Sturmian bounds for H₆⁵⁺ as a piece of the simple cubic lattice

Nuclei 1–6, each of charge 1, are fixed at (0,0,0), (0,0,1), (1,0,1), (1,1,1), (2,1,0) and (2,1,1), in units of 2.5. An electron in ℝ³, at distances r₁, …, r₆ from them, has H = −½Δ − 1/r₁ − … − 1/r₆ in atomic units. We enclose its ground energy E.

Bounds are rounded outwards (lower ones down, upper ones up), and the ratios Mv/v up for E's lower bound and down for its upper one. Gaps and percentages of −E come from the printed bounds.

The point group C₂ makes the sites within {1,5}, {2,6} and {3,4} equivalent. The table gives the distances Rᵢⱼ, the potential of the other charges Zⱼ, and ⟨H⟩ (rounded up) in each nucleus's own 1s orbital. Distances, overlaps and matrices are shown rounded, but used unrounded.
site | to 1 | to 2 | to 3 | to 4 | to 5 | to 6 | Σ Zⱼ/Rᵢⱼ | 1s energy
1 | 0 | 2.5 | 3.54 | 4.33 | 5.59 | 6.12 | 1.26 | −1.74
2 | 2.5 | 0 | 2.5 | 3.54 | 6.12 | 5.59 | 1.43 | −1.90
3 | 3.54 | 2.5 | 0 | 2.5 | 4.33 | 3.54 | 1.60 | −2.07
Site 3 gives E ≤ −2.07, and merging all 6 units of charge gives E ≥ −18.

In the inner product of −½Δ + k²/2, k/rᵢ = Σₙ Pᵢₙ/n, where Pᵢₙ projects on the n² Sturmians of shell n about site i (hydrogen orbitals, all with exponent k). So H ≥ −k²/2 exactly when K = Σ ZᵢPᵢₙ/n is at most k (Birman–Schwinger). Past shell N, replacing 1/n by 1/(N+1) raises K and gives a lower bound on E, while replacing it by 0 gives an upper bound. As Σₙ Pᵢₙ = 1, either leaves a finite matrix.

For N = 1, K ≤ 3 + ½Σ ZᵢPᵢ₁, and that sum's nonzero eigenvalues are those of Mᵢⱼ = S(Rᵢⱼ)Zⱼ, with the overlap S(R) = (1+kR)e^(−kR). For a positive v, the top one lies between the least and greatest (Mv)ᵢ/vᵢ (Collatz–Wielandt). At k = 3.55, S(2.5) = 0.0014 and the rest are under 0.0005. With v = 1 the greatest ratio is 1.003. So K ≤ 3 + 1.003/2 ≤ 3.55, and E ≥ −6.30125.
For the upper bound, K ≥ Σ ZᵢPᵢ₁. At k = 1.33, S(2.5) = 0.156, S(3.54) = 0.052, S(4.33) = 0.021, S(5.59) = 0.0050 and S(6.12) = 0.0027. Here are M, with its columns summed over equivalent sites, and a v:
M | 1,5 | 2,6 | 3,4 | v | Mv/v
1 | 1.005 | 0.158 | 0.073 | 2 | 1.388
2 | 0.158 | 1.005 | 0.207 | 3 | 1.386
3 | 0.073 | 0.207 | 1.156 | 4 | 1.347
So K reaches 1.347 ≥ 1.33, and E ≤ −0.88445.

More shells, with k tuned, give these bounds in interval arithmetic. Only functions invariant under C₂ are needed, as the ground state is positive.
N | functions | tail 6/(N+1) | lower | upper | gap/(−E) | time
1 | 3 | 3 | −6.13 | −0.91 | 231% | 40 ms
2 | 15 | 2 | −3.60 | −1.28 | 103% | 40 ms
3 | 42 | 3/2 | −2.71 | −1.64 | 47% | 40 ms
4 | 90 | 6/5 | −2.42 | −1.92 | 22% | 60 ms
6 | 273 | 6/7 | −2.295 | −2.201 | 4.2% | 0.2 s
8 | 612 | 2/3 | −2.277 | −2.245 | 1.4% | 0.6 s
12 | 1950 | 6/13 | −2.2681 | −2.2589 | 0.41% | 8.4 s
From N = 8 to 12 the gap falls like N^−3.1. The upper bound passes site 3's −2.07 by N = 6. An uncertified Ritz calculation in 294 Gaussians gives −2.2647.

A cut only misprices the weight beyond it. Here, uncertified, are the N = 12 trial state's weights ⟨Pᵢₙ⟩ in percent, the Gaussians' ⟨1/rᵢ⟩ = −∂E/∂Zᵢ, and the same derivative of the N = 2 lower bound.
site | n=1 | 2 | 3 | 4 | 5 | 6 | 7 | n>7 | ⟨1/rᵢ⟩ | at N=2
1 | 1.1 | 3.4 | 10.7 | 21.8 | 26.8 | 19.4 | 8.2 | 8.6 | 0.288 | 0.961
2 | 5.8 | 11.2 | 20.7 | 26.0 | 19.0 | 8.8 | 3.5 | 5.0 | 0.401 | 1.17
3 | 26.5 | 27.4 | 23.4 | 14.6 | 4.9 | 1.1 | 0.6 | 1.5 | 0.685 | 1.34
So ⟨−½Δ⟩ ≈ −2.265 + 2×0.288 + 2×0.401 + 2×0.685 ≈ 0.48. Cutting only some sites from 8 shells to 2 drops the lower bound from −2.277 to −2.695 for {1,5} (19% of −E), −2.550 for {2,6} (12%) and −2.412 for {3,4} (6.0%).

Taking one nucleus away, with the others fixed, releases its repulsion less the rise in E:
removed | N | new E | repulsion lost | net energy released
1 | 8 | [−2.016, −1.992] | [1.2559, 1.2560] | [0.979, 1.014]
2 | 8 | [−1.967, −1.939] | [1.4250, 1.4251] | [1.095, 1.134]
3 | 8 | [−1.822, −1.783] | [1.5966, 1.5967] | [1.111, 1.160]
These bounds don't decide whether losing 2 or 3 releases most.